Ground state of a quantum graph with one independent loop and five Dirichlet ends

The wires are AB, AF, BC, CD, DE, DF, EG, EH, HI, HJ, HK, IL, AO, BO, CO, FO, IO of length 1. On each, the Hamiltonian is −d²/dx². At an end marked O, ψ = 0. At the vertices A to L, ψ is continuous and its outgoing slopes add up to zero. Bound the lowest level λ₁.

Bounds are rounded outwards (lower ones down, upper ones up), and the tabulated energies are rounded up. Gaps come from the printed bounds.

The total length is 17, and cutting EG, HJ, HK or IL would isolate a part from O, so rearrangement onto an interval with one free end gives λ₁ ≥ π²/1156 ≥ 0.00853.

The torsion function w solves −w″ = 1. Its vertex values, named after the vertices, obey Σ(own − neighbour's)/ℓ = Σℓ/2, summed over a vertex's wires, of lengths ℓ:

6A − 2B − 2F = 3
−2A + 6B − 2C = 3
−2B + 6C − 2D = 3
−2C + 6D − 2E − 2F = 3
−2D + 6E − 2G − 2H = 3
−2A − 2D + 6F = 3
−2E + 2G = 1
−E + 4H − I − J − K = 2
−2H + 6I − 2L = 3
−2H + 2J = 1
−2H + 2K = 1
−2I + 2L = 1

So (A, B, C, D, E, F, G, H, I, J, K, L) = (124, 124, 161, 272, 407, 161, 436, 426, 271, 455, 455, 300)/58.

wire | ℓ | w, with x from the first end | maximum | ∫w | ∫w²
AB | 1 | 62/29 + x/2 − x²/2 | 2.263 at x = 1/2 | 2.221 | 4.935
AF | 1 | 62/29 + 33x/29 − x²/2 | 2.776 at F | 2.540 | 6.488
BC | 1 | 62/29 + 33x/29 − x²/2 | 2.776 at C | 2.540 | 6.488
CD | 1 | 161/58 + 70x/29 − x²/2 | 136/29 at D | 3.816 | 14.869
DE | 1 | 136/29 + 82x/29 − x²/2 | 7.017 at E | 5.937 | 35.698
DF | 1 | 136/29 − 41x/29 − x²/2 | 136/29 at D | 3.816 | 14.869
EG | 1 | 407/58 + x − x²/2 | 218/29 at G | 7.351 | 54.053
EH | 1 | 407/58 + 24x/29 − x²/2 | 7.360 at x = 24/29 | 7.264 | 52.781
HI | 1 | 213/29 − 63x/29 − x²/2 | 213/29 at H | 6.092 | 37.708
HJ | 1 | 213/29 + x − x²/2 | 7.845 at J | 7.678 | 58.976
HK | 1 | 213/29 + x − x²/2 | 7.845 at K | 7.678 | 58.976
IL | 1 | 271/58 + x − x²/2 | 150/29 at L | 5.006 | 25.080
AO | 1 | 62/29 − 95x/58 − x²/2 | 62/29 at A | 1.152 | 1.710
BO | 1 | 62/29 − 95x/58 − x²/2 | 62/29 at B | 1.152 | 1.710
CO | 1 | 161/58 − 66x/29 − x²/2 | 2.776 at C | 1.471 | 2.808
FO | 1 | 161/58 − 66x/29 − x²/2 | 2.776 at F | 1.471 | 2.808
IO | 1 | 271/58 − 121x/29 − x²/2 | 4.672 at I | 2.420 | 7.675

For a positive function, the least value of −w″/w is a lower bound (Barta), so λ₁ ≥ 1/max w ≥ 0.1274. As a trial state, w gives λ₁ ≤ ∫w/∫w² ≈ 69.61/387.6, at most 0.1796.

Grounding one more vertex (ψ = 0 there) gives a lowest level of at most λ₂. The new torsion function peaks at 7.527 for A, 7.527 for B, 7.067 for C, 11/2 for D, 19/6 for E, 7.067 for F, 5.177 for G, 47/17 for H, 243/46 for I, 43/9 for J, 43/9 for K and 167/26 for L. With H grounded it has A = 29/17, B = 29/17, C = 65/34, D = 43/17, E = 77/34, F = 65/34, G = 47/17, I = 1, J = 1/2, K = 1/2, L = 3/2 and peaks at G, so Barta gives λ₂ ≥ 0.361.

With more digits, the energy of w is 69.606/387.63 ≈ 0.17957, and its variance is 17/387.63 − 0.17957² ≈ 0.011611. Temple's bound is 0.17957 − 0.011611/(0.361 − 0.17957), so λ₁ ≥ 0.1155, no better than Barta's 0.1274. Each further step solves −v″ = w and replaces w by v. The table gives its energy and variance, and Temple's bound both with λ₂ ≥ 0.361 and with λ₂ ≥ 0.587, which an exact count of levels proves.

step | upper | variance | lower, with 0.361 | with 0.587 | smaller gap/upper | time so far
1 | 0.1796 | 0.011611 | 0.1155 | 0.1510 | 16% | <1 ms
2 | 0.167097 | 0.000386 | 0.16510 | 0.16617 | 0.55% | 3 ms
3 | 0.166394 | 2.37×10⁻⁵ | 0.166272 | 0.166337 | 0.034% | 5 ms
4 | 0.16634639 | 1.6724×10⁻⁶ | 0.1663377 | 0.1663424 | 0.0024% | 7 ms